Bose–Hubbard model on the edge-centred honeycomb lattice at filling 1/3

Each site of the infinite edge-centred honeycomb lattice (A sites at the corners of hexagons and B sites on their edges) holds any number of bosons, n = b†b. An A site (2/5 of all) has 3 neighbours, and a B site has 2 neighbours.
H = −Σ_⟨ij⟩ K_ij + Σ u_i, with K_ij = b_i†b_j + h.c. and u = n(n − 1).
Bound e, the lowest energy per site at mean density ⟨n⟩ = 1/3.

Bounds and percentage ranges are rounded outwards (lower ends down, upper ends up). Gaps and other percentages come from the printed numbers.

Anderson's bound writes H as a sum of overlapping cluster Hamiltonians h, each at least its lowest level. A chemical potential handles the density: replacing u by v = u + 2.45n shifts e by 49/60. Each h conserves N = Σ n, so small N can be diagonalized (levels at or near the minimum are rounded down, to certified floors). For the tail of large N, h is bounded by a sum of one-site floors, since ±K_ij ≤ n_i + n_j.
A bond, from A to B, has h = −K₁₂ + (1/3)v₁ + ½v₂. On |0, 2⟩, |1, 1⟩, |2, 0⟩ it is [3.45, −√2, 0; −√2, 49/24, −√2; 0, −√2, 2.3]. For N = 0…2 the lowest levels are 0, 0.0002, 0.362. For whole n the floor is (1/3)n² − (31/60)n ≥ 0.3n − 29/60 on A and 0.5n² − 0.275n ≥ 0.3n − 0.075 on B, so h ≥ 0.3N − 67/120, which is at least 0.0416 from N = 2 on. So e ≥ −49/60 + 1.2 × 0 ≥ −0.817.

For the star of bonds around an A site, let h be u + 1.99n at the centre, plus the mean of 1.5u + 2.985n − 3K over its 3 neighbours. For N = 0…4 the lowest levels are 0, −0.31, −0.312, −0.041, 0.5. For whole n the floor is n² − 2.01n ≥ 0.75n − 1.76 on the centre and 0.5n² − 0.505n ≥ 0.75n − 0.755 on each of 3 tips, so h ≥ 0.75N − 4.025, which is at least −0.275 from N = 5 on. The stars add up to H with u replaced by u + 1.99n, so e ≥ −199/300 + 0.4 × (−0.312) ≥ −0.789.

Trial states bound e from above. The best Gutzwiller product of one-site states that was found has probabilities P(0), P(1), … ≈ 0.642, 0.317, 0.039, 0.002, <0.001, … with |⟨b⟩| = 0.62 on A, and 0.733, 0.246, 0.020, 0.001, <0.001, … with |⟨b⟩| = 0.53 on B. From its unrounded amplitudes, on-site energy 0.063 and hopping −0.795 give e ≤ −0.732. Products of clusters of 2 and 1 sites, holding 1/3 of the bonds, give −0.734. Those of 4 and 2 sites, holding 7/12 of the bonds, give −0.738.

In the table, a cluster's bonds first have equal weights within a class, each with its share of its ends. Then each u, n and bond gets its own weight. The chemical potential is optimized for every entry. Sectors up to the listed N (lower for a row's smaller clusters) are certified one by one, on symmetric states, which hold the lowest level by Perron–Frobenius. A double star is a bond and every bond that touches it. A ball of radius 2 has the sites within two steps of one, and their bonds. Gaps from the reweighted bounds to −0.738 are relative to T = 0.793, the size of the hopping energy in the cluster product.
clusters | sites | N ≤ | states in the largest sector | e ≥ (equal) | e ≥ (reweighted) | gap | seconds
bonds | 2 | 24 | 25 | −0.817 | −0.817 | 10% | 0.08
stars | 4, 3 | 5 | 16 | −0.795 | −0.788 | 6.3% | 0.09
double stars | 5 | 6 | 130 | −0.777 | −0.776 | 4.8% | 0.2
balls of radius 2 | 7, 7 | 12 | 3393 | −0.771 | −0.765 | 3.4% | 2

Once averaged over the lattice's symmetries, a state has the same ⟨n⟩, ⟨u⟩ and ⟨K⟩ throughout each class, and reweighting exploits that. The optimum of the equally weighted balls of radius 2 has these uncertified averages (leaving out a cluster whose bonds' best weights are nearly 0, where any missing share lies):
part | averages | its best share of the class's u or K
α: 1 A site of degree 3 | ⟨n⟩ = 0.43, ⟨u⟩ = 0.069 | 0.73
β: 3 B sites of degree 2 | ⟨n⟩ = 0.31, ⟨u⟩ = 0.029 | 0.99
γ: 3 A sites of degree 1 | ⟨n⟩ = 0.46, ⟨u⟩ = 0.051 | 0.26
3 bonds α–β | ⟨K⟩ = 0.71 | 0.67
3 bonds β–γ | ⟨K⟩ = 0.75 | 0.33
After reweighting, ⟨u⟩ = 0.052 on A sites, ⟨u⟩ = 0.025 on B sites and ⟨K⟩ = 0.67 on bonds. Leaving the weights of n, of u or of the bonds unoptimized gives −0.769, −0.768 or −0.769. With all weights free, also making equivalent sites agree on every P(n) up to n = 4 adds nothing visible. Thus −0.765 ≤ e ≤ −0.738, and the Gutzwiller bound is too high by 0.75% to 4.2% of T.

With the hopping scaled by s, using reweighted balls of radius 2:
s | e ≥ | Gutzwiller e ≤ | its largest |⟨b⟩|
1/4 | −0.178 | −0.157 | 0.57
1/2 | −0.369 | −0.341 | 0.60
3/4 | −0.566 | −0.534 | 0.62
5/4 | −0.966 | −0.931 | 0.63
3/2 | −1.168 | −1.132 | 0.63
2 | −1.573 | −1.535 | 0.64
As e is concave in s, the true hopping energy at s = 1 is at least (−1.573 + 0.738)/1 = −0.835 and at most (−0.738 + 0.178)/0.75 < −0.746.